Lehmann's bounds on four ³B₂ levels of two electrons on charges 3/2, 3/2, 3/2 and 1/2 (square, R = 1.5 bohr)

Two electrons move in the continuum around fixed point charges: X(1), X(2), X(3) and X(4) go round a square of side R, where R = 1.5. In atomic units Ĥ = h₁ + h₂ + 1/r₁₂, with h = −∇²/2 − (3/2)/r_X(1) − (3/2)/r_X(2) − (3/2)/r_X(3) − (1/2)/r_X(4). Energies omit the Coulomb energy among the centres, 2·(3/4)/1.5 + 2·(9/4)/1.5 + (3/4)/2.121 + (9/4)/2.121 ≈ 5.414. The point group is C2v, with X(1) at (0, 1.06, −0.21), X(2) at (0, 0, 0.85), X(3) at (0, −1.06, −0.21) and X(4) at (0, 0, −1.27). In the sector ³B₂ (transforming like y), the levels are E₀ ≤ E₁ ≤ …, with each multiplet counted once. Enclose the lowest few together.

Energy bounds are rounded outwards (lower ones and ρ down, upper ones up), and certified gaps are rounded up. Heights above E₀ and their percentages come from the printed bounds.

The states of h below −0.59 are counted by the eigenvalues above 1 of its Birman–Schwinger kernel. Expanding that in 1540 Sturmians, with a bound on the rest, shows that eigenvalue number 30 is at most 0.97, so there are only 29: 12×a₁ + 7×b₂ + 7×b₁ + 3×a₂. Gaussian orbitals |i⟩ approximate those, and 5×a₁ + 3×b₂ + a₂ + b₁ more allow for correlation. Bounds on their residuals prove h ≥ Σ eᵢ|i⟩⟨i| − 0.59(1 − P), where P projects on all 39. These are the main ones used below, with their radius about the centre of charge, their mean inverse distance from each kind of centre (which shows where they sit) and their e:

orbital | √⟨r²⟩ | ⟨1/r_X(1)⟩ | ⟨1/r_X(2)⟩ | ⟨1/r_X(4)⟩ | e
1a₁ | 1.12 | 0.92 | 1.21 | 0.65 | −3.679
1b₂ | 1.43 | 1.14 | 0.67 | 0.62 | −2.842
2a₁ | 1.46 | 0.76 | 1.20 | 0.73 | −2.561
3a₁ | 2.0 | 0.71 | 0.58 | 0.76 | −1.687
2b₂ | 2.3 | 0.53 | 0.57 | 0.46 | −1.412
3b₂ | 3.1 | 0.46 | 0.37 | 0.38 | −1.228
4b₂ | 3.5 | 0.36 | 0.35 | 0.35 | −0.836
5b₂ | 4.5 | 0.30 | 0.31 | 0.27 | −0.780

Without repulsion a configuration has its bare energy, the sum of its e. A state with an electron outside P is only known to lie above −3.679 − 0.59 = −4.269, a ceiling on every bound from these orbitals. Bazley's projection restores part of the repulsion: by Cauchy–Schwarz, 1/r₁₂ is at least the operator that is (Q r₁₂ Q)⁻¹ on a set Q of configurations and 0 elsewhere, so that replacement lowers every level.

Alone in Q, a configuration is lifted by 1/⟨r₁₂⟩, which is less than its true ⟨1/r₁₂⟩, while the others stay at their bare energies. The lowest few are:

sector | configuration | bare | ⟨r₁₂⟩ | bare + 1/⟨r₁₂⟩ | ⟨1/r₁₂⟩
³B₂ | 1a₁ 1b₂ | −3.679 − 2.842 = −6.521 | 1.998 | −6.02 | 0.566
³B₂ | 1b₂ 2a₁ | −2.842 − 2.561 = −5.403 | 2.035 | −4.91 | 0.562
³B₂ | 1a₁ 2b₂ | −3.679 − 1.412 = −5.091 | 2.370 | −4.67 | 0.497
³B₂ | 1a₁ 3b₂ | −3.679 − 1.228 = −4.907 | 3.163 | −4.59 | 0.373
³B₂ | 1b₂ 3a₁ | −2.842 − 1.687 = −4.529 | 2.463 | −4.12 | 0.495
³B₂ | 1a₁ 4b₂ | −3.679 − 0.836 = −4.515 | 3.483 | −4.23 | 0.342
³B₂ | 1a₁ 5b₂ | −3.679 − 0.780 = −4.459 | 4.299 | −4.23 | 0.286

That projection supplies a ρ ≤ Eₙ. Take the lowest n Ritz functions ψ of K correlated Gaussians, with upper bounds λ and residuals r = (Ĥ − λ)ψ. If their matrix of (Ĥ − x)(Ĥ − ρ) has k negative eigenvalues, then at least k levels lie between x and ρ, so Eₙ₋ₖ > x. That is Lehmann's bound. Even with half its kinetic energy, h is certified to stay above −4.9. So with T the electrons' kinetic energy and any s > 0, Ĥ + c ≥ (T + s)/2 for c = 9.8 + s/2. Dividing the product by Ĥ + c gives a weighted bound, in which (ρ + c)μ takes the place of ‖r‖² when x is near λ, for a certified μ ≥ 2⟨r|(T + s)⁻¹|r⟩. For comparison, "one by one" estimates the gap from applying that to single functions from the top down, each taking as its ρ the better of the result for the level above and Bazley's bound on it.

³B₂ has 17·10 (a₁⊗b₂) + 8·4 (b₁⊗a₂) = 202 configurations. With Q made from the lowest orbitals:

orbitals | size of Q | E₀ ≥ | E₁ ≥ | E₂ ≥ | E₃ ≥ | E₄ ≥
2 | 1 | −6.021 | −5.403 | −5.091 | −4.907 | −4.529
3 | 2 | −6.019 | −5.091 | −4.908 | −4.907 | −4.529
6 | 4 | −6.005 | −5.091 | −4.908 | −4.907 | −4.515
9 | 11 | −6.002 | −4.907 | −4.901 | −4.667 | −4.515
13 | 21 | −5.998 | −4.890 | −4.664 | −4.584 | −4.515
29 | 105 | −5.993 | −4.885 | −4.652 | −4.574 | ceiling
34 | 156 | −5.985 | −4.877 | −4.641 | −4.571 | ceiling
39 | 202 | −5.979 | −4.866 | −4.639 | −4.562 | ceiling

Take n = 4, ρ = −4.269, s = 2 and c = 10.8. In brackets is each Ritz value's gap to its weighted lower bound, with both rounded outwards:

K | λ₀ | λ₁ | λ₂ | λ₃ | seconds
8 | −5.893 (4.140) | −4.707 (3.576) | −4.421 (2.424) | −4.311 (2.012) | 0.2
16 | −5.942 (0.788) | −4.801 (1.568) | −4.555 (1.576) | −4.486 (1.260) | 0.3
32 | −5.958 (0.070) | −4.836 (0.535) | −4.604 (0.630) | −4.534 (0.632) | 0.9
64 | −5.964 (0.022) | −4.848 (0.090) | −4.623 (0.184) | −4.551 (0.169) | 2.9
128 | −5.9662 (0.0028) | −4.851 (0.015) | −4.627 (0.040) | −4.5539 (0.0394) | 10
256 | −5.96647 (0.00048) | −4.8519 (0.0024) | −4.6278 (0.0057) | −4.5546 (0.0050) | 44

At K = 256, the certified gaps compare with the estimates from the matrix's diagonal alone:

level | ‖r‖²/(ρ − λ) | unweighted gap | μ(ρ + c)/(ρ − λ) | weighted gap | one by one
E₀ | 0.210/1.69747 ≈ 0.12 | 0.14 | 0.000123·6.531/1.69747 ≈ 0.00047 | 0.00048 | 0.00066
E₁ | 0.256/0.5829 ≈ 0.44 | 0.45 | 0.000201·6.531/0.5829 ≈ 0.0023 | 0.0024 | 0.0058
E₂ | 0.179/0.3588 ≈ 0.50 | 0.51 | 0.000309·6.531/0.3588 ≈ 0.0056 | 0.0057 | 0.028
E₃ | 0.162/0.2856 ≈ 0.57 | 0.55 | 0.000218·6.531/0.2856 ≈ 0.0050 | 0.0050 | 0.0050

level | leading configurations (uncertified) | best enclosure | height above E₀
E₀ | 1a₁ 1b₂ 99% | [−5.96695, −5.96647] | —
E₁ | 1b₂ 2a₁ 98% | [−4.8543, −4.8519] | [1.11217, 1.11505] (±0.13%)
E₂ | 1a₁ 2b₂ 94% | [−4.6335, −4.6278] | [1.33297, 1.33915] (±0.23%)
E₃ | 1a₁ 3b₂ 95% | [−4.5596, −4.5546] | [1.40687, 1.41235] (±0.19%)